From DQG towards DQG+T1+T2, one inequality at a time: nitric oxide (NO) at 2.3 Å, (7e, 6o)

The bond is stretched from 1.14 to 2.3 Å. H is the Coulomb Hamiltonian of 7 electrons in the 6 natural orbitals of a ²B₁ CASSCF/def2-SVP solution, with 4 inner orbitals (4 a₁) kept full. This finite model is defined by its integrals in double precision, and its lower bounds say nothing about the continuum.

Orbitals (C2v labels; main atomic weights):
1 (b₁): O 2pπ
2 (a₁): σ; O 2p 52%, N 2p 47%
3 (b₂): π; O 2p 51%, N 2p 49%
4 (b₁): N 2pπ
5 (b₂): π*; N 2p 51%, O 2p 49%
6 (a₁): σ*; N 2p 52%, O 2p 47%

The determinant Φ with occupations |222100⟩ and unpaired spins up lies at −128.5839 hartree. E is H's lowest doublet eigenvalue, in millihartree (mEh) from there, and −E will be called the correlation energy. Starting from the DQG lower bound, how much does each short violated inequality of type T1 or T2 buy?

Energy bounds are rounded outwards (lower ones down, upper ones up). The gaps and percentages that follow come from the printed numbers.

⟨H⟩ is linear in the one- and two-electron density matrices (the moments), so its minimum under conditions that every state obeys is a lower bound, here certified in interval arithmetic. The minimizing moments are called the optimum. With annihilators a, occupations n = a†a and their total N, ⟨B†B⟩ ≥ 0 for any linear combination B of monomials aa (D), a†a† (Q) or a†a (G). For aaa (T1) or a†aa (T2), the three-electron terms cancel in ⟨B†B + BB†⟩ ≥ 0. With S_z = S = 1/2, the sum rules are ⟨X(N↑ − 4)⟩ = ⟨X(N↓ − 3)⟩ = ⟨XS₊⟩ = 0 for X = 1 or a†a.

Full CI (54 ²B₁ functions) gives a state Ψ with the leading weights |222100⟩ 0.233, |220120⟩ 0.172, |211111⟩ 0.131, |221110⟩ 0.129, |202102⟩ 0.087, |200122⟩ 0.074 and occupations 1.999, 1.322, 1.086, 1.000, 0.914, 0.679. With such a weight, Φ may lie well above the Hartree–Fock determinant, which would make relative gaps look smaller. Another doublet lies only about 4.3 mEh higher, so an optimum may resemble a mixture of states more than Ψ. Ψ proves E ≤ −465.551 and is numerically exact, so a lower bound's gap to that is its own slack. DQG gives E ≥ −470.17, a gap of 0.99% of the correlation energy, and DQG+T1+T2 gives E ≥ −465.853 (0.065%, in 1.4 s). Each step below finds a few monomials that expose a violation in the last optimum, imposes the condition on all their combinations (a small block of its matrix), and minimizes again. Progress is given as a share of the way from DQG to DQG+T1+T2. Moments are uncertified, and those of the DQG optimum include the occupations 1.923, 1.394, 1.123, 1.003, 0.922, 0.635.

Step 1. The optimum violates T2 on orbitals 2 [σ], 4 [N 2pπ] and 6 [σ*]. Take B₁ = a†₄↑a₂↓a₂↑ and B₂ = a†₄↓a₆↓a₂↓ (braces are anticommutators).
rounded mean of | Ψ | DQG
{B₁†, B₁} = n₂↑n₂↓(1−n₄↑) + (1−n₂↑)(1−n₂↓)n₄↑ = n₄↑ + n₂↑n₂↓ − n₂↑n₄↑ − n₂↓n₄↑ | 0.264 | 0.305
{B₂†, B₂} = n₂↓(1−n₄↓)n₆↓ + (1−n₂↓)n₄↓(1−n₆↓) | 0.126 | 0.031
{B₁†, B₂} = −[n₂↓ + (1−n₂↓)]a†₂↑a†₄↓a₆↓a₄↑ = −a†₂↑a†₄↓a₆↓a₄↑ | 0.177 | 0.132
In the last column the cross term's size exceeds the Cauchy–Schwarz limit √(0.305×0.031) = 0.097. For B = B₁ − 2B₂, ⟨B†B + BB†⟩ = 0.305 + 4×0.031 − 4×0.132 = −0.099, against 0.060 in Ψ. Then E ≥ −470.15, up by 0.02, and 0.5% of the way.

Step 2. The optimum violates T2 on orbitals 2 [σ], 3 [π], 5 [π*] and 6 [σ*]. Take B₁ = a†₃↑a₂↓a₂↑ and B₂ = a†₅↓a₆↓a₂↓.
rounded mean of | Ψ | after step 1
{B₁†, B₁} = n₂↑n₂↓(1−n₃↑) + (1−n₂↑)(1−n₂↓)n₃↑ = n₃↑ + n₂↑n₂↓ − n₂↑n₃↑ − n₂↓n₃↑ | 0.324 | 0.429
{B₂†, B₂} = n₂↓(1−n₅↓)n₆↓ + (1−n₂↓)n₅↓(1−n₆↓) | 0.123 | 0.020
{B₁†, B₂} = −[n₂↓ + (1−n₂↓)]a†₂↑a†₅↓a₆↓a₃↑ = −a†₂↑a†₅↓a₆↓a₃↑ | 0.184 | 0.128
In the last column the cross term's size exceeds the Cauchy–Schwarz limit √(0.429×0.020) = 0.093. For B = B₁ − 3B₂, ⟨B†B + BB†⟩ = 0.429 + 9×0.020 − 6×0.128 = −0.159, against 0.327 in Ψ. Then E ≥ −470.14, up by 0.01, and 0.7% of the way.

Step 3. The optimum violates T1 on orbitals 2 [σ], 4 [N 2pπ] and 6 [σ*]. Take B₁ = a₆↓a₆↑a₄↓, B₂ = a₆↓a₄↑a₂↓ and B₃ = a₆↓a₄↓a₂↑.
rounded mean of | Ψ | after step 2
{B₁†, B₁} = n₄↓n₆↑n₆↓ + (1−n₄↓)(1−n₆↑)(1−n₆↓) = 1 − n₄↓ − n₆↑ − n₆↓ + n₄↓n₆↑ + n₄↓n₆↓ + n₆↑n₆↓ | 0.483 | 0.569
{B₂†, B₂} = n₂↓n₄↑n₆↓ + (1−n₂↓)(1−n₄↑)(1−n₆↓) | 0.126 | 0.043
{B₃†, B₃} = n₂↑n₄↓n₆↓ + (1−n₂↑)(1−n₄↓)(1−n₆↓) | 0.043 | 0.024
{B₁†, B₂} = [n₆↓ + (1−n₆↓)]a†₄↓a†₆↑a₄↑a₂↓ = a†₄↓a†₆↑a₄↑a₂↓ | −0.222 | −0.151
{B₁†, B₃} = −[n₄↓n₆↓ − (1−n₄↓)(1−n₆↓)]a†₆↑a₂↑ = (1 − n₄↓ − n₆↓)a†₆↑a₂↑ | 0.122 | 0.128
{B₂†, B₃} = [n₆↓ + (1−n₆↓)]a†₂↓a†₄↑a₄↓a₂↑ = a†₂↓a†₄↑a₄↓a₂↑ | −0.042 | −0.003
For B = B₁ + 2B₂ − 2B₃, the last column gives ⟨B†B + BB†⟩ = 0.569 + 4×0.043 + 4×0.024 − 4×0.151 − 4×0.128 + 8×0.003 = −0.255, against 0.119 in Ψ. Then E ≥ −469.82, up by 0.32, and 8.1% of the way.

Step 4. The optimum violates T2 on orbitals 2 [σ], 4 [N 2pπ] and 6 [σ*]. Take B₁ = a†₂↑a₆↓a₄↓ and B₂ = a†₂↑a₄↓a₂↓.
rounded mean of | Ψ | after step 3
{B₁†, B₁} = (1−n₂↑)n₄↓n₆↓ + n₂↑(1−n₄↓)(1−n₆↓) = n₂↑ − n₂↑n₄↓ − n₂↑n₆↓ + n₄↓n₆↓ | 0.525 | 0.539
{B₂†, B₂} = (1−n₂↑)n₂↓n₄↓ + n₂↑(1−n₂↓)(1−n₄↓) | 0.084 | 0.022
{B₁†, B₂} = −[(1−n₂↑)n₄↓ − n₂↑(1−n₄↓)]a†₆↓a₂↓ = (n₂↑ − n₄↓)a†₆↓a₂↓ | −0.121 | −0.156
In the last column the cross term's size exceeds the Cauchy–Schwarz limit √(0.539×0.022) = 0.109. For B = B₁ + 3B₂, ⟨B†B + BB†⟩ = 0.539 + 9×0.022 − 6×0.156 = −0.199, against 0.555 in Ψ. Then E ≥ −469.79, up by 0.03, and 8.8% of the way.

Step 5. The optimum violates T2 on orbitals 2 [σ], 3 [π], 5 [π*] and 6 [σ*]. Take B₁ = a†₅↓a₆↓a₆↑ and B₂ = a†₃↑a₆↑a₂↑.
rounded mean of | Ψ | after step 4
{B₁†, B₁} = (1−n₅↓)n₆↑n₆↓ + n₅↓(1−n₆↑)(1−n₆↓) = n₅↓ − n₅↓n₆↑ − n₅↓n₆↓ + n₆↑n₆↓ | 0.324 | 0.361
{B₂†, B₂} = n₂↑(1−n₃↑)n₆↑ + (1−n₂↑)n₃↑(1−n₆↑) | 0.123 | 0.028
{B₁†, B₂} = −[n₆↑ + (1−n₆↑)]a†₃↑a†₆↓a₅↓a₂↑ = −a†₃↑a†₆↓a₅↓a₂↑ | 0.184 | 0.145
In the last column the cross term's size exceeds the Cauchy–Schwarz limit √(0.361×0.028) = 0.101. For B = B₁ − 2B₂, ⟨B†B + BB†⟩ = 0.361 + 4×0.028 − 4×0.145 = −0.107, against 0.080 in Ψ. Then E ≥ −469.76, up by 0.03, and 9.5% of the way.

Step 6. The optimum violates T2 on orbitals 2 [σ], 3 [π], 5 [π*] and 6 [σ*]. Take B₁ = a†₃↑a₂↓a₂↑ and B₂ = a†₅↑a₆↓a₂↑.
rounded mean of | Ψ | after step 5
{B₁†, B₁} = n₂↑n₂↓(1−n₃↑) + (1−n₂↑)(1−n₂↓)n₃↑ = n₃↑ + n₂↑n₂↓ − n₂↑n₃↑ − n₂↓n₃↑ | 0.324 | 0.402
{B₂†, B₂} = n₂↑(1−n₅↑)n₆↓ + (1−n₂↑)n₅↑(1−n₆↓) | 0.039 | 0.013
{B₁†, B₂} = [n₂↑ + (1−n₂↑)]a†₂↓a†₅↑a₆↓a₃↑ = a†₂↓a†₅↑a₆↓a₃↑ | 0.092 | 0.111
In the last column the cross term's size exceeds the Cauchy–Schwarz limit √(0.402×0.013) = 0.072. For B = B₁ − 3B₂, ⟨B†B + BB†⟩ = 0.402 + 9×0.013 − 6×0.111 = −0.147, against 0.123 in Ψ. Then E ≥ −469.74, up by 0.02, and 10% of the way.

Step 7. The optimum violates T2 on orbitals 2 [σ], 4 [N 2pπ] and 6 [σ*]. Take B₁ = a†₄↑a₆↓a₆↑ and B₂ = a†₄↑a₆↑a₂↓.
rounded mean of | Ψ | after step 6
{B₁†, B₁} = (1−n₄↑)n₆↑n₆↓ + n₄↑(1−n₆↑)(1−n₆↓) = n₄↑ − n₄↑n₆↑ − n₄↑n₆↓ + n₆↑n₆↓ | 0.483 | 0.549
{B₂†, B₂} = n₂↓(1−n₄↑)n₆↑ + (1−n₂↓)n₄↑(1−n₆↑) | 0.042 | 0.034
{B₁†, B₂} = −[(1−n₄↑)n₆↑ − n₄↑(1−n₆↑)]a†₆↓a₂↓ = (n₄↑ − n₆↑)a†₆↓a₂↓ | −0.122 | −0.164
In the last column the cross term's size exceeds the Cauchy–Schwarz limit √(0.549×0.034) = 0.137. For B = B₁ + 3B₂, ⟨B†B + BB†⟩ = 0.549 + 9×0.034 − 6×0.164 = −0.129, against 0.129 in Ψ. Then E ≥ −469.72, up by 0.02, and 10% of the way.

Step 8. The optimum violates T2 on orbitals 2 [σ] and 4 [N 2pπ]. For B = a†₂↑a₄↓a₄↑, {B†, B} = (1−n₂↑)n₄↑n₄↓ + n₂↑(1−n₄↑)(1−n₄↓) = n₂↑ − n₂↑n₄↑ − n₂↑n₄↓ + n₄↑n₄↓ has the rounded mean 0.000 in Ψ, but −0.010 in that optimum. Then E ≥ −469.67, up by 0.05, and 12% of the way.

Some later steps, taken in the same way:
step | type | the block's lowest eigenvalue | E ≥ | of the way | gap over −E
10 | T2 | −0.014 | −469.65 | 12% | 0.88%
15 | T2 | −0.021 | −469.47 | 16% | 0.84%
20 | T2 | −0.015 | −469.27 | 21% | 0.80%
30 | T1 | −0.0094 | −469.08 | 25% | 0.76%
40 | T1 | −0.0098 | −468.78 | 32% | 0.69%

At step 10, withdrawing the block of step 1, 2, 3, 4, 5, 6, 7 or 8 would cost 0.11, under 0.01, 0.40, under 0.01, 0.04, 0.04, 0.04 or 0.05 mEh. After step 40, the whole matrices still have an eigenvalue of −0.027 in T1 and −0.055 in T2.